A renormalized lower bound for the spin-½ Heisenberg chain with a field along z

Each site n ∈ ℤ has a spin Sₙ of length ½ (ħ = 1), and

H = Σₙ [Sₙ·Sₙ₊₁ − 0.5 Sᶻₙ].

Bound the ground-state energy per site, e, by consistent marginals that a matrix-product tensor compresses.

Bounds are rounded outwards (lower ones down, upper ones up). Gaps come from the printed numbers.

Turning every second spin by π about z makes the summand −SˣₙSˣₙ₊₁ − SʸₙSʸₙ₊₁ + SᶻₙSᶻₙ₊₁ − 0.5 Sᶻₙ, and all below is in that frame. Take the matrix-product state with A(↑) = [[7, −4], [4, 1]] and A(↓) = [[−6, −4], [4, 1]]. On the entries 11, 12, 22 of a symmetric M, its transfer map M → ΣAMAᵀ is [[85, −8, 32], [4, −31, −8], [32, 16, 2]], with leading eigenvalue 95.88. Contracting with the left and right fixed points [[0.745, −0.007], [−0.007, 0.255]] and [[0.745, 0.007], [0.007, 0.255]] (shown rounded) gives ⟨SˣₙSˣₙ₊₁⟩ = 0.15635, ⟨SʸₙSʸₙ₊₁⟩ = 0.13230, ⟨SᶻₙSᶻₙ₊₁⟩ = −0.12881 and ⟨Sᶻₙ⟩ = 0.05103, so e ≤ −0.4429. Bond dimension χ = 48 gives e ≤ −0.4577. The best product state found has −0.2813, which puts the correlation energy at about 0.1764. Gaps to −0.4577, in brackets below, are fractions of that.

Minimizing the energy over density matrices of a window whose left and right marginals agree gives e ≥ −0.75001 on 2 sites (166%), −0.520 on 3 (35%), −0.50001 on 4 (24%), −0.483 on 5 (14%), −0.474 on 6 (9.2%), −0.474 on 7 (9.2%) and −0.4676 on 8 (5.6%), the last in 13 s.

Beyond six sites, keep only ω = (1⊗W⊗1)ρ(1⊗W⊗1)ᵀ, of side 4χ², where W sends the inner spins to the product of their matrices: ↑↑ → [[33, −32], [32, −15]], ↑↓ → [[−58, −32], [−20, −15]], ↓↑ → [[−58, 20], [32, −15]], ↓↓ → [[20, 20], [−20, −15]], and so on. If R and L multiply in one more spin's matrix on the right and on the left, the next length's ω′ ⪰ 0 has tr_right ω′ = (1⊗R)ω(1⊗R)ᵀ and tr_left ω′ = (L⊗1)ω(L⊗1)ᵀ. The state is also averaged over the rotation by π about z, which the six-site ρ must respect. The true state meets all these conditions whatever the tensor, so each entry below is a lower bound on e. A column ends when it stalls, closes the gap or reaches a preset length.

sites | side of ρ | the tensor above | a χ = 3 tensor with energy −0.4514 | a χ = 4 tensor with energy −0.4559
8 | 256 | −0.4678 (5.7%), 0.09 s | −0.4676 (5.6%), 0.2 s | −0.4676 (5.6%), 3 s
12 | 4096 | −0.4656 (4.5%), 0.2 s | −0.4626 (2.8%), 0.8 s | −0.4621 (2.5%), 14 s
16 | 65536 | −0.4654 (4.4%), 0.3 s | −0.4614 (2.1%), 2 s | −0.4609 (1.8%), 25 s
24 | 2²⁴ | −0.4654 (4.4%), 0.4 s | −0.4605 (1.6%), 4 s | −0.4594 (0.96%), 46 s
32 | 2³² | not run | −0.4604 (1.5%), 7 s | not run

Compression leaves a gap of 0.0017 at best in this table, 5.8 times smaller than the 0.0099 of eight full sites. A random χ = 2 tensor gives −0.46721 (5.4%) on 12 sites. Altogether −0.4594 ≤ e ≤ −0.4577. The lower bound comes from the table's entry for 24 sites and χ = 4, and the upper from the state with χ = 48, by separate certificates that are not printed.

uncertified mean, in the turned frame | optimum on 24 sites, χ = 4 | a trial state of large χ
SˣₙSˣₙ₊₁ | 0.1478 | 0.1470
SʸₙSʸₙ₊₁ | 0.1475 | 0.1470
SᶻₙSᶻₙ₊₁ | −0.1342 | −0.1337
Sᶻₙ | 0.0597 | 0.0600